Cutting the cation of tetrathiafulvalene into fragments: lower bounds in the Hubbard model

The neutral parent is C₆H₄S₄, with the SMILES C1=CSC(=C2SC=CS2)S1. Its 10 heavy atoms, numbered in that order, have one π orbital each, and the 11 bonds are 1–2–…–9, 1–10, 4–10 and 5–9. The Hamiltonian is H = −t Σ hᵢⱼ + Σ εᵢnᵢ + U Σ nᵢ↑nᵢ↓, where hᵢⱼ = Σσ (c†ᵢσ cⱼσ + h.c.) hops along a bond. Here t = 1 and U = 12, so energies are in units of t. The site energy εᵢ is −7 on sulfurs 3, 6, 9 and 10, and 0 elsewhere.

We bound E₀, the lowest energy of this finite lattice model with 13 π electrons, using interacting pieces of at most six atoms.

Bounds are rounded outwards (lower ones down, upper ones up). Gaps and percentages come from the printed numbers.

From above, the best determinant found gives −14.903 and a Lanczos vector of spin 1/2 over 25,200 determinants gives E₀ ≤ −15.901, with a hopping energy of −5.52. For a lower bound, put xᵢ = nᵢ − 1 and qᵢ = xᵢ²/2. Since Σxᵢ = 3, the on-site terms equal 12Σqᵢ − 7x₃ − 7x₆ − 7x₉ − 7x₁₀ − 10, and any multiple μ(Σxᵢ − 3) can be subtracted. If H is cut into pieces, E₀ is at least the sum of their lowest eigenvalues, each taken over all electron numbers N and spins S (Anderson's bound).

Start with the bonds. Each term is shared equally among those of the 11 pieces that contain it. Here μ = 0.6, which leaves a constant of −8.2. Like pieces share a row.

piece | how many | N, S | energy ≥
−h₁₂ + 6(q₁ + q₂) − 0.3(x₁ + x₂) | 2 | 2, 0 | −0.606
−h₁,₁₀ + 6(q₁ + q₁₀) − 0.3x₁ − 3.8x₁₀ | 4 | 3, 1/2 | −1.066
−h₃₄ + 6q₃ + 4q₄ − 3.8x₃ − 0.2x₄ | 4 | 3, 1/2 | −1.141
−h₄₅ + 4(q₄ + q₅) − 0.2(x₄ + x₅) | 1 | 2, 0 | −0.829

So E₀ ≥ −8.2 − 2×0.606 − 4×1.066 − 4×1.141 − 0.829 = −19.069. The pieces' ground states disagree: ⟨q₄⟩ is 0.052 in {3, 4} but 0.073 in {4, 5} (the symmetry-averaged trial state has 0.054). Moving a little of a term to the piece where it contributes the higher energy raises the sum.

The next table tunes the shares, then adds a free-electron piece that spans the whole graph (its minimum is −Σ|one-electron levels|), and then lets overlapping pieces trade terms Sᵢ·Sⱼ, xᵢxⱼ and longer hops that cancel in the sum. Each entry has its own tuned μ. A linking piece is a bond that those rings miss, with its neighbours if that makes at most six.

pieces | how many | atoms in each | equal | tuned | free piece | trades | gap/hopping energy | seconds
bonds | 11 | 2 | −18.833 | −18.665 | −18.664 | −18.664 | 50% | 0.5
stars (an atom and its neighbours) | 10 | 3–4 | −17.424 | −16.552 | −16.552 | −16.355 | 8.2% | 1.5
connected triples | 14 | 3 | −17.766 | −16.894 | −16.894 | −16.728 | 15% | 1.1
pentagons with linking pieces | 3 | 5–6 | −16.467 | −16.084 | −16.084 | −15.969 | 1.2% | 5.4
connected sets of four | 20 | 4 | −17.298 | −16.329 | −16.328 | −16.130 | 4.1% | 7.0
bonds with all their neighbours | 11 | 4–6 | −17.072 | −16.165 | −16.165 | −15.973 | 1.3% | 12

For the pentagons with linking pieces, the three steps remove 68%, 0% and 20% of the equal shares' gap.

Here is a whole certificate on the pentagons with linking pieces, with the shares from the column “trades” rounded. Here μ = −0.17, which leaves a constant of −10.51. One piece is left with no terms. Copies are images under the symmetries of H. A piece's slack is its mean in the symmetry-averaged trial state less its bound.

piece | copies | N, S | energy ≥ | slack
−(h₁₂ + h₁,₁₀ + h₂₃) − 0.1(h₃₄ + h₄,₁₀) + 0.36h₃,₁₀ + 12(q₁ + q₂) + 6.43(q₃ + q₁₀) + 0.65q₄ + 0.17(x₁ + x₂) − 3.71(x₃ + x₁₀) + 0.45x₄ − 0.3(x₃x₄ + x₄x₁₀) + 0.01x₃x₁₀ − 0.12(S₃·S₄ + S₄·S₁₀) + 0.79S₃·S₁₀ | 2 | 7, 1/2 | −1.632 | 0.022
−0.9(h₃₄ + h₄,₁₀ + h₅₆ + h₅₉) − 0.36(h₃,₁₀ + h₆₉) − h₄₅ + 5.57(q₃ + q₆ + q₉ + q₁₀) + 11.35(q₄ + q₅) − 3.12(x₃ + x₆ + x₉ + x₁₀) − 0.28(x₄ + x₅) + 0.3(x₃x₄ + x₄x₁₀ + x₅x₆ + x₅x₉) − 0.01(x₃x₁₀ + x₆x₉) + 0.12(S₃·S₄ + S₄·S₁₀ + S₅·S₆ + S₅·S₉) − 0.79(S₃·S₁₀ + S₆·S₉) | 1 | 8, 1 | −2.216 | 0.044

So E₀ ≥ −10.51 − 2×1.632 − 2.216 = −15.990. The slacks of all copies add up to 0.088, which is this certificate's gap up to rounding, and 50% of that lies in the piece on {1, 2, 3, 4, 10} and its image. The best entry in the table of all the cuts gives −15.969 ≤ E₀ ≤ −15.901.